The spin of four strongly repelling electrons on a ring of 11 sites with bonds to first and second neighbours

The 11 sites have one orbital each, and the 22 bonds are 1–2–…–11, 1–3, 1–10, 1–11, 2–4, 2–11, 3–5, 4–6, 5–7, 6–8, 7–9, 8–10 and 9–11. The Hamiltonian is H = −t Σ hᵢⱼ + U Σ nᵢ↑nᵢ↓, where hᵢⱼ = Σσ (c†ᵢσ cⱼσ + h.c.) hops along a bond. Here t = −1, so energies are in units of |t|.

This finite Hubbard model holds four electrons, and E(S) is its lowest energy with total spin S. Which spin does the ground state have at large U, and from which U on can that be proved?

Each U that suffices for the proof is rounded up (after a tiny safety margin that can shift even round values), and any U up to which a trial state wins is rounded down. Ratios come from the printed numbers.

The one-electron levels are −2.20362 (twice), −1.59435 (twice), −0.47889 (twice), −0.23648 (twice), 2.51334 (twice) and 4. The fully polarized state fills the lowest four, for an energy of −7.5959 at any U. Let T be the hopping, P project on states with no doubly occupied site, and Q = 1 − P. At U = ∞ only PTP is left.

S | multiplets in P | in Q | lowest of T | lowest of PTP
0 | 660 | 550 | −8.8145 | −7.5201
1 | 990 | 495 | −8.2052 | −7.3454
2 | 330 | 0 | −7.5959 | −7.5959

The quintet wins at U = ∞, and since that state feels no repulsion, its energy E* ≈ −7.5959 is an upper bound at every U. For another spin, let γ be the height of PTP above E*, and κ the depth of T below E*, so that Q(H − E*)Q ≥ U − κ. With B = QTP, the Schur complement shows that this spin lies above E* once U > κ + ‖B(PTP − E*)⁻¹B†‖, and more crudely once U > κ + ‖B‖²/γ. For S = 0 the crude value is about 1.2186 + 29.97/0.0758. Keeping all of QHQ gives the exact U at which the spin passes E*. Each value is rounded up and verified (5.0 s in all), and covers every larger U.

S | κ | γ | ‖B‖² | U that suffices: crude | with the resolvent | with all of QHQ
0 | 1.2186 | 0.0758 | 29.97 | 397 | 49.2 | 44.1
1 | 0.6093 | 0.2505 | 18.41 | 74.2 | 10.5 | 6.02

So the ground state is a quintet for every U ≥ 44.1. The crude test asks for 9.0 times that, and the resolvent for 1.12 times. A trial state with S = 0 beats E* at U = 44 and below. Uncertified values of E(S) − E*, for the spins that depend on U, are:

U | S = 0 | S = 1
1 | −0.922 | −0.389
2 | −0.724 | −0.246
5 | −0.412 | −0.037
10 | −0.214 | 0.084
20 | −0.083 | 0.161
50 | 0.009 | 0.213
100 | 0.042 | 0.231

Other electron numbers N < 11 go the same way, where no spin has over 2600 multiplets.

N | E* | other S | κ | γ | ‖B‖² | U with the resolvent | with all of QHQ
2 | −4.4072 (S = 1) | 0 | 0.0000 | 0.2985 | 16.00 | 4.41 | 0.01
3 | −6.0227 (S = 1/2) | 3/2 | −0.0211 | 0.0211 | 0.00 | 0 | 0